Raising a lower bound with T1 and T2 operators, a few at a time: one C–N σ bond and one N–H σ bond of methylhydrazine with its N2–H7 bond stretched to 1.35 Å

Methylhydrazine (CH₆N₂, SMILES CNN, with its heavy atoms numbered from the left), with its N2–H7 bond stretched from 1.02 to 1.35 Å. Bond lengths in Å: C–N2 1.45. We keep 4 electrons in 4 atom-centred combinations of RHF/cc-pVDZ orbitals, and freeze the other 22. They are 1 = sp(C→N2), 2 = sp(N2→C), 3 = sp(N2→H7), 4 = s(H7).

Let a_p and b_p remove an up and a down electron from orbital p, and E_pq = a_p†a_q + b_p†b_q. Then H = Σ h_pq E_pq + ½ Σ (pq|rs) (E_pq E_rs − δ_qr E_ps) is defined by these rounded integrals, with h_pq = h_qp and (pq|rs) = (qp|rs) = (rs|pq). Any others are set to zero. That can drop small repulsion integrals. With that and the rounding, this H is only a model of the active space. Energies are in millihartree.
h11 = −1601, h22 = −2264, h33 = −2147, h44 = −1485, h12 = −508, h13 = −43, h14 = −35, h23 = −182, h24 = −44, h34 = −239
(11|11) = 766, (11|22) = 525, (11|33) = 389, (11|44) = 248, (22|22) = 962, (22|33) = 723, (22|44) = 340, (33|33) = 853, (33|44) = 432, (44|44) = 717
(12|12) = 16, (13|13) = 6, (23|23) = 70, (24|24) = 3, (34|34) = 13
(11|12) = 25, (11|13) = −20, (11|14) = −11, (11|23) = 8, (11|24) = 9, (11|34) = −4, (22|12) = 20, (22|13) = 3, (22|14) = −4, (22|23) = 14, (22|24) = 14, (22|34) = −27, (33|12) = −7, (33|13) = 21, (33|23) = 36, (33|24) = 7, (33|34) = −9, (44|12) = 2, (44|13) = 14, (44|23) = 25, (44|24) = −8, (44|34) = 14
(12|13) = −3, (12|23) = 3, (12|34) = 2, (14|23) = 2, (23|24) = −7, (23|34) = 7

E₀ is the lowest energy of this finite-basis H for N↑ = 2 up and N↓ = 2 down electrons. Write u_p = a_p†a_p and d_p = b_p†b_p for the occupations. ⟨H⟩ is linear in the moments, the expectation values of normal-ordered products, which make up the reduced density matrices (RDMs). As H is real, we can take the state to be real, so that a product and its adjoint have the same moment. We also average every state over exchanging up and down, so that ⟨d1⟩ = ⟨u1⟩ and so on. Minimizing ⟨H⟩ over all values of the moments that meet a chosen set of necessary conditions is a semidefinite program, and gives a lower bound (the variational 2-RDM method, or bootstrap).

The N-representability conditions that we impose are:
- Sum rules: ⟨(N↑ − 2)X⟩ = ⟨(N↓ − 2)X⟩ = 0, where X is 1, a_p†a_q or b_p†b_q.
- The square O†O has ⟨O†O⟩ ≥ 0 for every real combination O of the operators in a chosen basis, so that their moment matrix ⟨A†B⟩ is positive semidefinite. It has a block for each way of changing N↑ and N↓, up to exchanging them: a†a (with b†b and 1), a†b, aa, ba, a†a†, a†b†, a and a†. Complete blocks give the P (pair), Q (hole pair) and G (particle–hole) conditions.

For a cubic operator O, the three-body terms cancel in the anticommutator {O†, O} = O†O + OO†, which we take as its square. So ⟨{O†, O}⟩ ≥ 0 is one more condition on the same moments (Erdahl). Cubic operators in the basis get blocks of their own, with entries ⟨{A†, B}⟩. The blocks are a†aa (with b†ba) and b†aa, which if complete give the T2 condition, and aaa and baa, which give T1.

This H is small enough to diagonalize, so we do that first. To make a trial state, we take the main kets of the exact lowest state, and optimize and round their amplitudes. This trial state, which we don't normalize, gives an upper bound. In its kets, pq creates the singlet pair a_p†b_q† + a_q†b_p†, and pp creates a_p†b_p†.
ψ = 200|12 34⟩ + 197|22 34⟩ + 171|12 33⟩ + 154|22 33⟩ + 139|11 34⟩ + 135|11 33⟩ + 133|22 44⟩ + 116|12 44⟩ + 72|11 44⟩ − 14|14 22⟩ − 14|14 33⟩ − 13|24 33⟩ − 10|13 22⟩ + 7|14 23⟩ − 7|33 44⟩ + 6|11 24⟩ − 4|11 22⟩ + 4|11 23⟩ + 3|13 44⟩ + 3|23 44⟩
Its energy is U ≈ −6083.519, and its correlation energy, counted from the determinant of its most occupied natural orbitals, is 48. The orbitals hold 0.86, 1.14, 1.12 and 0.88 electrons. By the gap we mean U minus the lower bound, and by a gain or loss a rise or fall of the lower bound. We also use E₀ to judge our progress and decide when to stop.

We start with every linear and quadratic operator in the basis. The bound is then −6084.574.

At each step we look for single operators or small groups that would rule out the current minimizer, and shortlist them, mainly by cheap estimates that use ψ. We try each candidate by solving again, and keep the one that raises the bound most per operator. Those that we show or work through are picked afterwards: the winner, and a sample that favours large gains and violations. Choices are made before rounding, and ties or very near ties are broken arbitrarily. Gains, losses and computed bounds follow from the rounded gaps, so a very small gain or loss shows as zero. Moments, matrix entries, weights and other diagnostics are each rounded from unrounded values, so they can disagree in the last digits, or show as zero when small. Numbers are computed in floating point unless they are called proved. Proved bounds are rounded outwards, and the windows between them come from the printed numbers, as do percentages. By the minimizer we mean the optimal moments, taken near their analytic centre if they aren't unique.

The dual solution is a certificate: it writes ⟨H⟩ as the bound plus nonnegative terms, such as weighted squares. A term's slack is its value in ψ, so the slacks add up to the gap and show where the bound, or ψ, falls short. In a tight certificate, an operator's square can therefore have a large weight only if the operator nearly annihilates ψ. A certificate's split into squares isn't unique, so squares that we quote in different places can come from different splits.

Step 1. The gap is 1.055. We try 22 candidates, and show 4.
Terms with most slack, taking at most one from each block: the square of u4 + d4 + 0.89 u3 − 1.86 + … with weight 361 has 0.30; the square of a2†b2 − 0.51 a2†b1 + 0.38 a1†b2 + 0.25 a1†b1 + … with weight 386 has 0.13.
The off-diagonal moments that lower the minimizer's energy most, relative to ψ, are ⟨a2†b3†b2a3⟩ = −0.010 (−0.006 in ψ; coefficient 140 in ⟨H⟩, counting every term with this moment), ⟨a2†b2†b3a3⟩ = −0.0041 (−0.0026 in ψ; coefficient 140 in ⟨H⟩), ⟨d3a2†a3⟩ = 0.0165 (0.0175 in ψ; coefficient 144 in ⟨H⟩) and ⟨a2†b2†b4a3⟩ = 0.005 (0.002 in ψ; coefficient −28 in ⟨H⟩).
Gains from some candidates: b1†a3a1, b2†a2a1, b3†a3a1, b4†a3a1 and b4†a3a2 → 0.164; b2a2a1, b4a2a1, b2a4a1, b4a4a1 and b1a4a2 → 0.114; b4a4a1, b1a4a2, b3a4a2, b4a4a2 and b2a4a3 → 0.164; b4a3a2, b1a4a2 and b2a4a3 → 0.063.
A larger group can help where its members can't. So when progress is slow, we may also add many of a block's operators at once, and repeatedly drop those that the certificate needs least. Of the groups along the way that are small enough for one step (never over 14) and keep over 15% of the gain that the pruning starts with, we take the one that gains most per operator. Blocks that are hardly violated or lack fewer than four operators are left out. A dash means that the operators added gain too little to be worth pruning, or that pruning left no such group. In block a†aa the pruning starts from only 64 of the missing operators.
block | lowest eigenvalue if complete | missing operators | gain from all | group left by pruning | its gain | per operator
a†aa | −0.0025 | 88 | 1.049 | – | – | –
b†aa | −0.0015 | 24 | 0.974 | b1†a3a1, b1†a4a2, b2†a2a1, b2†a4a1, b3†a3a1, b3†a4a1, b3†a4a2, b4†a2a1, b4†a3a1, b4†a4a1, b4†a3a2, b4†a4a3 | 0.787 | 0.066
baa | −0.0015 | 24 | 0.974 | b4a2a1, b1a3a1, b3a3a1, b4a4a1, b2a3a2, b3a3a2, b4a3a2, b1a4a2, b3a4a2, b4a4a2, b2a4a3, b4a4a3 | 0.787 | 0.066
We keep b1†a3a1, b1†a4a2, b2†a2a1, b2†a4a1, b3†a3a1, b3†a4a1, b3†a4a2, b4†a2a1, b4†a3a1, b4†a4a1, b4†a3a2 and b4†a4a3.

If a square averages to −v at the minimizer, forcing it up to zero should raise the bound by about kv²/2, where k is its stiffness. A new operator often gains more than that, since it allows other squares too. One extra solve gives the stiffness of every square: 1/k = gᵀ(∇²Φ)⁻¹g, where g is the gradient of that average with respect to the independent moments, and Φ = −μ Σ log det is the interior-point solver's barrier, summed over the blocks and scalar inequalities, at the central path's point with μ = gap/200.

Step 2. The gap is 0.268. We try 16 candidates, and show 8.
Terms with most slack: the square of u2 + d2 + 0.74 u3 − 2.15 + … with weight 603 has 0.08; the square of b4†a2a1 + 0.15 b3†a4a2 + 0.08 b4†a3a2 + 0.08 b1†a3a1 + … with weight 898 has 0.028.
The minimizer has ⟨a2†b4†b2a4⟩ = 0.0076 (0.0071 in ψ; coefficient 6 in ⟨H⟩). For A = b1†a3a1, B = b2†a3a2 and C = b4†a4a3,
⟨{A†, A}⟩ = ⟨u1⟩ + ⟨u1u3⟩ − ⟨u1d1⟩ − ⟨u1d3⟩ = 0.27779
⟨{A†, B}⟩ = −⟨a1†b2†b1a2⟩ = −0.28418, ⟨{B†, B}⟩ = ⟨u2⟩ + ⟨u2u3⟩ − ⟨u2d2⟩ − ⟨u2d3⟩ = 0.29210
⟨{A†, C}⟩ = ⟨a1†b4†b1a4⟩ = −0.00589, ⟨{B†, C}⟩ = ⟨a2†b4†b2a4⟩ = 0.00761, ⟨{C†, C}⟩ = ⟨u4⟩ + ⟨u3u4⟩ − ⟨u3d4⟩ − ⟨u4d4⟩ = 0.00170
So O = A + B − C has ⟨{O†, O}⟩ = −0.00021, against 0 in ψ.
Adding b2†a3a2 would give the enlarged matrix the lowest eigenvalue −0.00014, whose eigenvector's square has stiffness 2000000, which suggests a gain of 0.020. It gains 0.032.
Other candidates:
add | lowest eigenvector of the enlarged matrix | eigenvalue −v | eigenvector's square in ψ | k | kv²/2 | gain
b1†a2a1 | 0.6 b1†a2a1 − 0.5 b4†a2a1 − 0.5 b2†a2a1 + 0.2 b3†a3a1 + … | −0.00026 | 0.000028 | 590000 | 0.020 | 0.044
b1†a4a1 | 0.7 b4†a2a1 + 0.5 b1†a4a2 + 0.5 b2†a4a1 − 0.1 b1†a4a1 + … | −0.00055 | 0.000006 | 400000 | 0.061 | 0.070
b1†a3a2 | 0.8 b4†a2a1 + 0.3 b2†a2a1 + 0.3 b2†a4a1 − 0.1 b1†a3a2 + … | −0.00030 | 0.00012 | 550000 | 0.025 | 0.054
b2†a4a2 | 0.7 b4†a2a1 + 0.5 b1†a4a2 + 0.5 b2†a4a1 + 0.1 b2†a4a2 + … | −0.00055 | 0.000004 | 370000 | 0.056 | 0.064
b2†a4a3 | 0.7 b2†a4a3 − 0.5 b3†a4a2 − 0.3 b4†a3a2 + 0.2 b4†a3a1 + … | −0.00053 | 0.000005 | 180000 | 0.025 | 0.039
b3†a2a1 | 0.7 b3†a2a1 + 0.4 b3†a3a1 − 0.3 b3†a4a2 + 0.2 b4†a4a1 + … | −0.00014 | 0.000024 | 1200000 | 0.012 | 0.015
b4†a4a2 | 0.5 b4†a3a1 + 0.4 b4†a4a3 + 0.4 b3†a4a2 − 0.3 b4†a4a2 + … | −0.00017 | 0.000023 | 640000 | 0.009 | 0.028
We keep b1†a4a1, which takes two electrons from sp(C→N2) and s(H7) and puts one into sp(C→N2). The new certificate has b1†a4a1 in the square of b1†a4a2 + 0.82 b2†a4a1 + 0.54 b4†a2a1 − 0.23 b1†a4a1 + …, with weight 154.

Step 3. The gap is 0.198. We try 17 candidates, and show 6.
Slack in each block or other part of the certificate, leaving out any that rounds to zero: a†a 0.102, a†b 0.021, aa 0.006, ba 0.018, a†a† 0.005, a†b† 0.017, b†aa 0.029.
The minimizer has ⟨a2†b4†b2a4⟩ = 0.0076 (0.0071 in ψ; coefficient 6 in ⟨H⟩). For A = b1†a3a1, B = b2†a3a2 and C = b4†a4a3,
⟨{A†, A}⟩ = ⟨u1⟩ + ⟨u1u3⟩ − ⟨u1d1⟩ − ⟨u1d3⟩ = 0.27830
⟨{A†, B}⟩ = −⟨a1†b2†b1a2⟩ = −0.283807, ⟨{B†, B}⟩ = ⟨u2⟩ + ⟨u2u3⟩ − ⟨u2d2⟩ − ⟨u2d3⟩ = 0.29095
⟨{A†, C}⟩ = ⟨a1†b4†b1a4⟩ = −0.005889, ⟨{B†, C}⟩ = ⟨a2†b4†b2a4⟩ = 0.007619, ⟨{C†, C}⟩ = ⟨u4⟩ + ⟨u3u4⟩ − ⟨u3d4⟩ − ⟨u4d4⟩ = 0.00171
So O = A + B − C has ⟨{O†, O}⟩ = −0.00011, against 0 in ψ.
Adding b2†a3a2 would give eigenvalue −0.000063 and stiffness 2300000, so we expect 0.005. It gains 0.008.
Other candidates:
add | eigenvector | −v | in ψ | k | kv²/2 | gain
b1†a2a1 | 0.5 b2†a2a1 − 0.5 b1†a2a1 − 0.4 b3†a3a1 + 0.3 b4†a2a1 + … | −0.00019 | 0.000007 | 860000 | 0.016 | 0.026
b1†a3a2, b2†a3a1 | 0.6 b2†a3a1 + 0.5 b1†a3a2 + 0.5 b4†a2a1 − 0.3 b2†a2a1 + … | −0.00029 | 0.000003 | 450000 | 0.019 | 0.068
b2†a3a1 | 0.6 b2†a2a1 + 0.4 b3†a4a2 − 0.4 b3†a3a1 + 0.07 b2†a3a1 + … | −0.000069 | 0.0000037 | 9100000 | 0.022 | 0.021
b2†a4a2 | 0.5 b2†a4a2 + 0.5 b1†a4a2 + 0.4 b2†a4a1 + 0.4 b1†a4a1 + … | −0.00014 | 0.000007 | 690000 | 0.007 | 0.015
b3†a3a2 | 0.5 b4†a3a1 + 0.5 b3†a4a2 − 0.4 b4†a2a1 + 0.3 b3†a3a2 + … | −0.00015 | 0.000004 | 1500000 | 0.017 | 0.026
We keep b1†a3a2 and b2†a3a1.

Step 4. The gap is 0.130. We try 13 candidates, and show 6.
Slack by part: a†a 0.074, a†b 0.015, ba 0.014, a†b† 0.018, b†aa 0.009.
add | eigenvector | −v | in ψ | k | kv²/2 | gain
b1†a2a1 | 0.7 b1†a2a1 − 0.6 b4†a2a1 − 0.2 b2†a2a1 + 0.1 b3†a4a1 + … | −0.00012 | 0.000001 | 1100000 | 0.008 | 0.008
b1†a4a3 | 0.7 b1†a4a3 + 0.5 b4†a4a3 + 0.2 b2†a4a1 + 0.2 b1†a4a2 + … | −0.00012 | 0.000002 | 1500000 | 0.011 | 0.010
b2†a3a2 | 0.6 b1†a3a1 + 0.5 b2†a3a2 − 0.3 b2†a3a1 − 0.3 b4†a2a1 + … | −0.000049 | 0.0000024 | 3900000 | 0.005 | 0.009
b2†a4a3 | 0.7 b2†a4a3 + 0.3 b2†a3a1 + 0.3 b1†a3a2 − 0.3 b2†a4a1 + … | −0.00010 | 0.000002 | 1000000 | 0.005 | 0.014
b3†a2a1 | 0.7 b3†a2a1 + 0.4 b2†a2a1 − 0.3 b2†a3a1 − 0.3 b1†a3a2 + … | −0.00014 | 0.000002 | 910000 | 0.009 | 0.013
b3†a3a2 | 0.5 b4†a3a1 − 0.4 b4†a2a1 + 0.4 b3†a4a2 + 0.3 b3†a3a2 + … | −0.000094 | 0.0000023 | 1300000 | 0.006 | 0.014
We keep b2†a4a3, which takes two electrons from sp(N2→H7) and s(H7) and puts one into sp(N2→C).

Step 5. The gap is 0.116. We try 9 candidates, and show 6.
Terms with most slack: the square of u2 + d2 + 0.82 u3 − 1.98 + … with weight 279 has 0.059; the square of a3†b3† + 0.67 a4†b4† + 0.6 a3†b4† + 0.6 a4†b3† + … with weight 181 has 0.013.
add | eigenvector | −v | in ψ | k | kv²/2 | gain
b1†a2a1 | 0.7 b1†a2a1 + 0.5 b3†a4a2 − 0.4 b2†a2a1 + 0.3 b4†a3a2 + … | −0.000051 | 0.0000025 | 590000 | 0.001 | 0.006
b2†a3a2 | 0.6 b1†a3a1 + 0.4 b2†a3a2 − 0.4 b2†a3a1 − 0.3 b1†a3a2 + … | −0.000041 | 0.0000019 | 2900000 | 0.002 | 0.007
b3†a2a1 | 0.7 b3†a2a1 − 0.5 b4†a2a1 − 0.2 b2†a3a1 + 0.2 b2†a2a1 + … | −0.000037 | 0.0000013 | 3300000 | 0.002 | 0.005
b3†a3a2 | 0.5 b4†a3a1 + 0.5 b3†a4a2 − 0.3 b3†a3a1 + 0.3 b3†a3a2 + … | −0.000065 | 0.0000025 | 2300000 | 0.005 | 0.014
b3†a4a3 | 0.7 b3†a4a3 + 0.5 b4†a4a3 − 0.2 b2†a4a3 + 0.2 b4†a3a1 + … | −0.000037 | 0.0000007 | 2800000 | 0.002 | 0.005
b4†a4a2 | 0.6 b4†a3a1 − 0.4 b4†a4a1 + 0.3 b3†a4a1 − 0.3 b4†a4a2 + … | −0.000060 | 0.0000023 | 2500000 | 0.005 | 0.012
We keep b3†a3a2, which takes two electrons from sp(N2→C) and sp(N2→H7) and puts one into sp(N2→H7). To see why b4†a3a1 and b3†a3a2 go together, note that b4†a3a1|12 33⟩ = −b3†a3a2|22 34⟩. These kets have amplitudes 171 and 197 in ψ, so they cancel in b4†a3a1 + 0.87 b3†a3a2. Its square averages to 0.0079 in ψ, against 0.19 for b4†a3a1 alone. The new certificate has b3†a3a2 in the square of b4†a3a1 + 0.83 b2†a3a1 + 0.66 b1†a3a2 + 0.4 b3†a3a2 + …, with weight 184.

Step 6. The gap is 0.102. We try 8 candidates.
As a check, we then solve for each operator not yet in block b†aa, with these gains: b1†a2a1 → 0.002; b1†a4a3 → 0.003; b2†a3a2 → 0.005; b2†a4a2 → 0.004; b3†a2a1 → 0.004; b3†a4a3 → 0.001; b4†a4a2 → 0.002.
The best of these is also the best of our candidates. We keep b2†a3a2, which takes two electrons from sp(N2→C) and sp(N2→H7) and puts one into sp(N2→C). Note that b1†a3a1|12 34⟩ = −b2†a3a2|12 34⟩ and b1†a3a1|14 23⟩ = b2†a3a2|12 34⟩. In ψ, |12 34⟩ and |14 23⟩ have amplitudes 200 and 7, so they cancel in b1†a3a1 + 0.96 b2†a3a2. Its square averages to 0.0015 in ψ, against 0.28 for b1†a3a1 alone. The new certificate has b2†a3a2 in the square of b1†a3a1 + 0.92 b2†a3a2 + 0.47 b4†a2a1 − 0.38 b4†a4a3 + …, with weight 204.

Step 7. The gap is 0.097. We try 6 candidates, and show 4.
add | eigenvector | −v | in ψ | k | kv²/2 | gain
b1†a4a3 | 0.7 b1†a4a3 + 0.4 b4†a3a1 + 0.3 b3†a4a1 + 0.3 b2†a3a1 + … | −0.000029 | 0.0000006 | 2900000 | 0.001 | 0.002
b1†a2a1 | 0.7 b1†a2a1 + 0.4 b3†a4a2 + 0.3 b4†a3a2 + 0.3 b4†a4a1 + … | −0.000025 | 0.0000026 | 620000 | <0.001 | 0.002
b2†a4a2 | 0.5 b2†a4a2 + 0.4 b1†a4a1 − 0.4 b4†a4a3 + 0.3 b2†a4a3 + … | −0.000018 | 0.0000010 | 3200000 | 0.001 | 0.002
b3†a2a1 | 0.7 b3†a2a1 + 0.5 b2†a2a1 − 0.2 b3†a4a2 − 0.2 b4†a3a2 + … | −0.000019 | 0.0000006 | 4900000 | 0.001 | 0.002
We keep b1†a4a3, which takes two electrons from sp(N2→H7) and s(H7) and puts one into sp(C→N2).

Step 8. The gap is 0.095. We try 5 candidates.
Slack by part: a†a 0.060, a†b 0.008, ba 0.009, a†b† 0.012, b†aa 0.006.
add | eigenvector | −v | in ψ | k | kv²/2 | gain
b1†a2a1 | 0.7 b1†a2a1 + 0.5 b3†a4a2 + 0.3 b4†a3a2 − 0.2 b2†a2a1 + … | −0.000027 | 0.0000026 | 840000 | <0.001 | 0.003
b2†a4a2 | 0.5 b2†a4a2 − 0.5 b4†a4a3 + 0.4 b1†a4a1 + 0.3 b1†a4a3 + … | −0.000023 | 0.0000009 | 4100000 | 0.001 | 0.006
b3†a2a1 | 0.7 b3†a2a1 + 0.4 b2†a3a1 + 0.3 b4†a3a1 + 0.3 b1†a3a2 + … | −0.000020 | 0.0000017 | 23000000 | 0.005 | 0.005
b3†a4a3 | 0.7 b3†a4a3 + 0.4 b1†a3a1 + 0.3 b2†a3a2 − 0.3 b1†a4a3 + … | −0.000022 | 0.0000005 | 3600000 | 0.001 | 0.003
b4†a4a2 | 0.5 b4†a4a2 + 0.4 b3†a3a2 − 0.3 b4†a2a1 + 0.3 b1†a3a1 + … | −0.000011 | 0.0000013 | 19000000 | 0.001 | 0.003
We keep b2†a4a2, which takes two electrons from sp(N2→C) and s(H7) and puts one into sp(N2→C). Note that (b2†a4a2)†|12 34⟩ = −(b1†a4a1)†|12 34⟩ and (b2†a4a2)†|14 23⟩ = (b1†a4a1)†|12 34⟩. In ψ, |12 34⟩ and |14 23⟩ have amplitudes 200 and 7, so they cancel in the adjoint of b2†a4a2 + 0.96 b1†a4a1. Its square averages to 0.0005 in ψ, against 0.28 for b2†a4a2 alone. The new certificate has b2†a4a2 in the square of b2†a4a2 + 0.8 b1†a4a1 + 0.43 b1†a4a3 − 0.36 b4†a3a1 + …, with weight 395.

Step 9. The gap is 0.089. We try 4 candidates.
add | eigenvector | −v | in ψ | k | kv²/2 | gain
b1†a2a1 | 0.8 b1†a2a1 − 0.2 b3†a3a1 − 0.2 b4†a4a1 − 0.2 b4†a2a1 + … | −0.000010 | 0.0000011 | 13000000 | 0.001 | 0.004
b3†a2a1 | 0.7 b3†a2a1 + 0.4 b2†a3a1 + 0.3 b4†a3a1 + 0.3 b1†a3a2 + … | −0.000010 | 0.0000014 | 26000000 | 0.001 | 0.003
b3†a4a3 | 0.7 b3†a4a3 − 0.3 b1†a4a2 − 0.3 b2†a4a1 − 0.3 b1†a4a3 + … | −0.000014 | 0.0000011 | 2600000 | <0.001 | 0.002
b4†a4a2 | 0.5 b3†a3a2 + 0.5 b4†a4a2 + 0.4 b2†a2a1 − 0.2 b4†a2a1 + … | −0.0000061 | 0.0000006 | 13000000 | <0.001 | 0.001
We keep b1†a2a1, which takes two electrons from sp(C→N2) and sp(N2→C) and puts one into sp(C→N2). Note that b1†a2a1|14 22⟩ = −b1†a3a2|22 34⟩. These kets have amplitudes −14 and 197 in ψ, so they cancel in b1†a2a1 − 0.071 b1†a3a2. Its square averages to 0.00033 in ψ, against 0.0014 for b1†a2a1 alone. The new certificate has b1†a2a1 in the square of b1†a2a1 − 0.65 b2†a2a1 − 0.27 b4†a2a1 − 0.23 b1†a4a3 + …, with weight 499, and its cross terms with b1†a2a1 supply −651 of the coefficient −2032 of ⟨a1†a2⟩ in ⟨H⟩.

Step 10. The gap is 0.085. We try 2 candidates.
Gains from some candidates: b3†a2a1 → 0.002; b3†a4a3 → 0.001.
We keep b3†a2a1, which takes two electrons from sp(C→N2) and sp(N2→C) and puts one into sp(N2→H7).

Step 11. The gap is 0.083. We try 1 candidate.
Gains from some candidates: b3†a4a3 → 0.002.
We keep b3†a4a3, which takes two electrons from sp(N2→H7) and s(H7) and puts one into sp(N2→H7).

With 23 operators added, the bound is −6083.600 and the gap is 0.081. We stop here, because we find no single operator or small group that rules out the minimizer. Adding many operators at once and pruning them gives no useful small group either.

To judge what completing one block would gain, we can add up kv²/2 over the negative eigenvectors that it would have at the last minimizer:
block | lowest eigenvalue | Σ kv²/2 | gain
a†aa | −0.00032 | 0.061 | 0.075
b†aa | −0.0000012 | 0 | 0.000
aaa | 0 | 0 | 0.000
baa | −0.0000012 | 0 | 0.000
Completing every cubic block would leave a gap of 0.006.

To see which of the first 10 choices still matter, we take each out of the final basis in turn:
operators | gain when added | loss if removed now
b1†a3a1, b1†a4a2, b2†a2a1, b2†a4a1, b3†a3a1, b3†a4a1, b3†a4a2, b4†a2a1, b4†a3a1, b4†a4a1, b4†a3a2, b4†a4a3 | 0.787 | 0.428
b1†a4a1 | 0.070 | 0.001
b1†a3a2, b2†a3a1 | 0.068 | 0.020
b2†a4a3 | 0.014 | 0.005
b3†a3a2 | 0.014 | 0.002
b2†a3a2 | 0.005 | 0.001
b1†a4a3 | 0.002 | 0.005
b2†a4a2 | 0.006 | 0.004
b1†a2a1 | 0.004 | 0.002
b3†a2a1 | 0.002 | 0.003

The sum-of-squares certificate for the conditions that we chose, rounded to rational numbers and verified in exact arithmetic, proves E₀ ≥ −6083.601. These are some of its main squares:
weight | operator | slack
494 | b1†a4a3 + 0.43 b2†a3a1 + 0.42 b1†a3a2 + 0.35 b2†a4a2 + … | 0.001
330 | b2†a2a1 + 0.68 b4†a2a1 − 0.48 b1†a2a1 − 0.34 b3†a4a3 + … | 0.001
271 | b2†a4a2 + 0.75 b1†a4a1 − 0.54 b2†a3a1 − 0.54 b4†a3a1 + … | 0.001
237 | b3†a4a3 + 0.51 b2†a3a1 + 0.51 b4†a3a1 + 0.46 b1†a2a1 + … | 0.001
196 | b2†a4a3 − 0.67 b1†a4a2 − 0.65 b2†a4a1 − 0.55 b3†a4a2 + … | 0.002
151 | b4†a4a1 + 0.92 b3†a3a1 − 0.79 b4†a4a3 + 0.57 b1†a2a1 + … | 0.001
Note that (b3†a3a1)†|22 34⟩ = −(b4†a4a1)†|22 34⟩. So this ket of ψ is annihilated by the adjoint of b3†a3a1 + b4†a4a1. Its square averages to 0.0008 in ψ, against 0.31 for b3†a3a1 alone.

With the trial state, we have proved −6083.601 ≤ E₀ ≤ −6083.519, a window of 0.082, or 0.17% of ψ's correlation energy. Our earlier diagonalization gave E₀ ≈ −6083.525, so the lower bound is off by 0.076 and the upper by 0.006.